A rational local energy for a cosh-type well in four-dimensional hyperbolic space

(a) A particle in four-dimensional hyperbolic space of curvature −1 has H = −∇² + V with V = 2 cosh²r − 8 sech²r + 6 sech⁶r (ħ²/2m = 1), where r is the distance from a fixed point. E₀ is its lowest energy. Bound E₀ by Barta's inequality, with a polynomial factor in the positive function, and by a trial state.
(b) As in (a), with V = 2 cosh²r − 12 sech²r + 6 sech⁶r.

Bounds are rounded outwards (lower ones down, upper ones up). Gaps and percentages come from the rounded numbers as printed.

(a) The ground state has no node, so work among radial states. Here ∇²ψ = ψ″ + 3ψ′ coth r, with weight sinh³r. Put y = sech²r ∈ (0, 1], so that y′ = −2y tanh r, tanh²r = 1 − y and V = 2/y − 8y + 6y³.

If ψ > 0 and U = Hψ/ψ, the energy of any gψ is ∫ψ²(g′² + Ug²) with the same weight, so E₀ ≥ inf U.

Take ψ = φ = sech³r. Then
  ψ′/φ = −3 tanh r
  ∇²ψ/φ = −12y
  U = 2/y + 4y + 6y³
  y(U − 20/3) = 2 − 20y/3 + 4y² + 6y⁴ = 6(y² − 1/4)² + 7(y − 10/21)² + 19/504 ≥ 0
so E₀ ≥ 20/3 > 6.66.

Take ψ = (1 − y/2)φ with φ = sech⁴r. Then
  ψ′/φ = (3y − 4) tanh r
  ∇²ψ/φ = 4 − 29y + 21y²
  U = (2/y − 5 + 21y − 17y² + 6y³ − 3y⁴)/(1 − y/2)
  y(2 − y)(U − 22/3) = 4 − 74y/3 + 148y²/3 − 34y³ + 12y⁴ − 6y⁵ = (y − 3/8)²[(1 − y)[6(y − 1/8)² + 415/16] + 307/192] + (469/4096 − 445y/6144) ≥ 0
so E₀ ≥ 22/3 > 7.33.

Take ψ = (1 − 11y/10 + 2y²/5)φ with φ = (sech r)^(9/2). It is positive, as 1 − 11y/10 + 2y²/5 = (2/5)(y − 11/8)² + 39/160. Then
  ψ′/φ = (−9/2 + 143y/20 − 17y²/5) tanh r
  ∇²ψ/φ = 27/4 − 1991y/40 + 2893y²/40 − 323y³/10
  U = (2/y − 179/20 + 1703y/40 − 2541y²/40 + 351y³/10 − 33y⁴/5 + 12y⁵/5)/(1 − 11y/10 + 2y²/5)
  y(10 − 11y + 4y²)(U − 127/16) = 20 − 1351y/8 + 8209y²/16 − 667y³ + 351y⁴ − 66y⁵ + 24y⁶ = (y − 1/3)²[(y − 2/3)²[24(y − 3/8)² + 503/24] + 256(y − 411/512)² + 2975/9216] + (y − 71/108)² + 7/5832 ≥ 0
so E₀ ≥ 127/16 > 7.93.

Upper bound, from the last function. Averaging over the normalized φ², ⟨yⁿ⁺¹⟩/⟨yⁿ⟩ = (n + 3)/(n + 5), so ⟨1/y⟩ = 2, ⟨y⟩ = 3/5, ⟨y²⟩ = 2/5, ⟨y³⟩ = 2/7, ⟨y⁴⟩ = 3/14, ⟨y⁵⟩ = 1/6, ⟨y⁶⟩ = 2/15 and ⟨y⁷⟩ = 6/55. Then
  norm = ⟨1 − 11y/5 + 201y²/100 − 22y³/25 + 4y⁴/25⟩ = 1 − 33/25 + 201/250 − 44/175 + 6/175 = 467/1750
  kinetic = ⟨81/4 − 423y/5 + 58429y²/400 − 52137y³/400 + 3009y⁴/50 − 289y⁵/25⟩ = 81/4 − 1269/25 + 58429/1000 − 52137/1400 + 9027/700 − 289/150 = 2471/1500
  potential = ⟨2/y − 22/5 − 199y/50 + 396y²/25 − 244y³/25 − 154y⁴/25 + 539y⁵/50 − 132y⁶/25 + 24y⁷/25⟩ = 4 − 22/5 − 597/250 + 792/125 − 488/175 − 33/25 + 539/300 − 88/125 + 144/1375 = 73553/115500
and E₀ ≤ (2471/1500 + 73553/115500)/(467/1750) = 43970/5137 < 8.56.

So 7.93 ≤ E₀ ≤ 8.56, a gap of 6.9% of the zero-point energy (9.19). Numerically (uncertified) E₀ ≈ 8.356. On the same scale the lower bounds 6.66, 7.33 and 7.93 miss it by 18%, 11% and 4.6%, and the upper by 2.2%.

(b) Put y = sech²r ∈ (0, 1], so that y′ = −2y tanh r, tanh²r = 1 − y and V = 2/y − 12y + 6y³.

Take ψ = φ = sech³r. Then
  ψ′/φ = −3 tanh r
  ∇²ψ/φ = −12y
  U = 2/y + 6y³
  y(U − 9/2) = 2 − 9y/2 + 6y⁴ = y(y − 1/2)²(6 + 6y) + (9/2)(y − 2/3)² ≥ 0
so E₀ ≥ 9/2 = 4.5.

Take ψ = (1 − 2y/5)φ with φ = (sech r)^(39/10). Then
  ψ′/φ = (59y/25 − 39/10) tanh r
  ∇²ψ/φ = 351/100 − 12977y/500 + 4071y²/250
  U = (2/y − 431/100 + 6977y/500 − 2871y²/250 + 6y³ − 12y⁴/5)/(1 − 2y/5)
  y(5 − 2y)(U − 219/40) = 10 − 1957y/40 + 2018y²/25 − 2871y³/50 + 30y⁴ − 12y⁵ = (y − 1/2)²[(1 − y)[12(y − 1/4)² + 2967/100] + 469/50] + (1/20 − y/50) ≥ 0
so E₀ ≥ 219/40 > 5.47.

Take ψ = (1 − y + y²/3)φ with φ = (sech r)^(19/4). It is positive, as 1 − y + y²/3 = (1/3)(y − 3/2)² + 1/4. Then
  ψ′/φ = (−19/4 + 27y/4 − 35y²/12) tanh r
  ∇²ψ/φ = 133/16 − 421y/8 + 829y²/12 − 455y³/16
  U = (2/y − 165/16 + 991y/24 − 685y²/12 + 487y³/16 − 6y⁴ + 2y⁵)/(1 − y + y²/3)
  y(3 − 3y + y²)(U − 147/25) = 6 − 19431y/400 + 28303y²/200 − 17713y³/100 + 1461y⁴/16 − 18y⁵ + 6y⁶ = (y − 7/20)²[(y − 3/4)²[6(y − 2/5)² + 2153/400] + 64(y − 5/6)² + 2627/14400 + 499y/6000] + (1/4)(y − 3/5)² + 3159/512000 + 2267y/200000 ≥ 0
so E₀ ≥ 147/25 = 5.88.

Upper bound. The mean energy of any trial state is at least E₀. The state ψ = (sech r)^a has ⟨yⁿ⁺¹⟩/⟨yⁿ⟩ = (2a + 2n − 3)/(2a + 2n + 1), and kinetic energy 4a²/(2a + 1). So ⟨H⟩ = 4a²/(2a + 1) + 2(2a − 1)/(2a − 5) − 12(2a − 3)/(2a + 1) + 6(2a − 1)(2a − 3)/((2a + 3)(2a + 5)), which has a minimum near a = 4.20, and a = 4 gives E₀ ≤ 64/9 + 14/3 − 20/3 + 210/143 = 8468/1287 < 6.58.

A more flexible state does better. Take ψ = (1 − 5y/8)φ with φ = sech⁵r, so that ψ′/φ = (35y/8 − 5) tanh r. Averaging over the normalized φ², ⟨yⁿ⁺¹⟩/⟨yⁿ⟩ = (2n + 7)/(2n + 11), so ⟨1/y⟩ = 9/5, ⟨y⟩ = 7/11, ⟨y²⟩ = 63/143, ⟨y³⟩ = 21/65, ⟨y⁴⟩ = 21/85 and ⟨y⁵⟩ = 63/323. Then
  norm = ⟨1 − 5y/4 + 25y²/64⟩ = 1 − 35/44 + 1575/9152 = 3447/9152
  kinetic = ⟨25 − 275y/4 + 4025y²/64 − 1225y³/64⟩ = 25 − 175/4 + 253575/9152 − 5145/832 = 6345/2288
  potential = ⟨2/y − 5/2 − 359y/32 + 15y² + 21y³/16 − 15y⁴/2 + 75y⁵/32⟩ = 18/5 − 5/2 − 2513/352 + 945/143 + 441/1040 − 63/34 + 4725/10336 = −297513/739024
and E₀ ≤ (6345/2288 − 297513/739024)/(3447/9152) < 6.30.

So 5.88 ≤ E₀ ≤ 6.30, a gap of 4.0% of the zero-point energy (10.4). Numerically (uncertified) E₀ ≈ 6.226. On the same scale the lower bounds 4.50, 5.47 and 5.88 miss it by 17%, 7.3% and 3.3%, and the upper bounds 6.58 and 6.30 by 3.4% and 0.71%.